Five protons in the 0f7/2 shell with a 1/r repulsion: bounds on the ground state

Five protons occupy one j = 7/2 orbit, a finite basis of 8 states. In MeV,
H = 2 n₀ + 1.71 n₂ + 1.55 n₄ + 1.52 n₆,
where n_J counts the pairs of angular momentum J = 0, 2, …, 6. The pair energies are the matrix elements of 1/r between oscillator orbitals, scaled and rounded. Bound E, the lowest of the six levels with any total spin I.

Bounds are rounded outwards (lower ones down, upper ones up), and the certificate's collected terms down. Gaps and percentages come from the printed numbers.

⟨H⟩ depends only on the mean n_J ≥ 0, so minimizing it under any conditions that every state obeys bounds E from below. There are 5·4/2 = 10 pairs, so E ≥ 10·1.52 = 15.2. That minimum has n₆ = 10.

The square of the rank-k multipole operator (k = 1, …, 7) can't be negative. Recoupled into pairs, it is G_k = 5 + 2 Σ R_k(J) n_J ≥ 0, with R_k(J) = −8{7/2 7/2 J; 7/2 7/2 k} (a 6j symbol). The three holes form pairs too. In a channel of w = 2J + 1 states, reordering the operators counts h_J = n_J + w(1 − 2·5/8) ≥ 0 of them, so n₀ ≥ 1/4, n₂ ≥ 5/4, n₄ ≥ 9/4 and n₆ ≥ 13/4. With v particles unpaired (the seniority), the quasi-spin Casimir gives n₀ = (5 − v)(5 − v)/16. The levels divide into 1 with v = 1 and 5 with v = 3, so n₀ ≤ 1.

Of these 12 inequalities the minimum violates six. Each step imposes the violated one that raises the bound most. Only the closest runners-up are named, and bounds come from the unrounded minima.
1. Imposing n₂ ≥ 5/4 gives E ≥ 15.4375, at n₂ = 5/4 and n₆ = 35/4. In its place, G₂ (which was −1.7) would give 15.3979, n₀ ≥ 1/4 would give 15.3200 and G₃ (which was −5.3) would give 15.2835.
2. Imposing n₀ ≥ 1/4 gives E ≥ 15.5575, at n₀ = 1/4, n₂ = 5/4 and n₆ = 17/2. In its place, n₄ ≥ 9/4 would give 15.5050, G₃ (which was −4.1) would give 15.5026 and G₄ (which was −1.7) would give 15.4937.
3. G₃ = 5 − (462 n₀ + 22 n₂ − 202 n₄ + 238 n₆)/231 is −4.38 there. Imposing G₃ ≥ 0 gives E ≥ 15.6264, at n₀ = 1/4, n₂ = 5/4, n₄ ≈ 2.30 and n₆ ≈ 6.20. In its place, n₄ ≥ 9/4 would give 15.6250.
Now all 12 hold. For a certificate, subtract the conditions with rounded multipliers, collect terms, and give all 10 pairs the lowest coefficient:
H ≥ H − 0.1753 h₂ − 0.4953 h₀ − 0.01575 G₃
≥ 0.264200 + 1.536200 n₀ + 1.536200 n₂ + 1.536227 n₄ + 1.536227 n₆
≥ 0.264200 + 10·1.536200 ≥ 15.6262. The unrounded certificate, which isn't printed, proves the stronger 15.6264.
Leaving out one group at a time, the linear program falls to 15.4660 without the hole pairs and to 15.6250 without the odd-rank G_k, and can spare seniority or the even-rank G_k.

Trial states in this sector bound E from above. The one of seniority 1, with n_J ≈ 1.00, 1.67, 3.00, 4.33, gives E ≤ 16.0867. The best vector in 6 determinants (10 ms), with n_J ≈ 0.25, 1.25, 2.93, 5.57, gives E ≤ 15.6455. The best vector's excess of 0.0193 MeV over 15.6262 comes from the certificate's terms (multiplier times value in the unrounded state), led by 0.01575·1.21 for G₃ (99%).

For O of the form a†a†a† (T1) or a†a†a (T2), the three-body terms of O†O + OO† ≥ 0 cancel, which leaves 16 matrix conditions on the n_J, of size ≤ 4. Step 3 violates five, above all T2 at rank 1/2. That one implies −18 n₀ + n₂ + 36 n₄ − 17 n₆ ≥ 0, where step 3 has −26, and this cut alone gives 15.6411. With all 16, a minimum (uncertified) has n_J ≈ 0.25, 1.25, 2.88, 5.62.
conditions | E ≥ | gap | time
sum rules | 15.2000 | 93% | <1 ms
linear program | 15.6264 | 4.0% | 1 ms
+ T1 | 15.6393 | 1.3% | 10 ms
+ T2 | 15.6438 | 0.35% | 30 ms
Gaps to the upper bound are shares of the 0.48 MeV spread of the pair energies. So 15.6438 ≤ E ≤ 15.6455 MeV, with the lower bound from the T2 row, whose own certificate isn't printed.

At fixed I, Σ J(J + 1) n_J is fixed too, and each spin gets its own two lower bounds and upper bound.
I | levels | linear program | + T1, T2 | E ≤
3/2 | 1 | 15.81 | 15.81 | 15.82
5/2 | 1 | 15.76 | 15.77 | 15.98
7/2 | 1 | 16.02 | 16.05 | 16.09
9/2 | 1 | 15.69 | 15.72 | 15.75
11/2 | 1 | 15.68 | 15.68 | 15.81
15/2 | 1 | 15.64 | 15.64 | 15.65
The ground state lies at or below 15.65. Run on all 6 possible spins, the linear program proves that it has I = 15/2, the least bound among the rest being 15.68 at I = 11/2.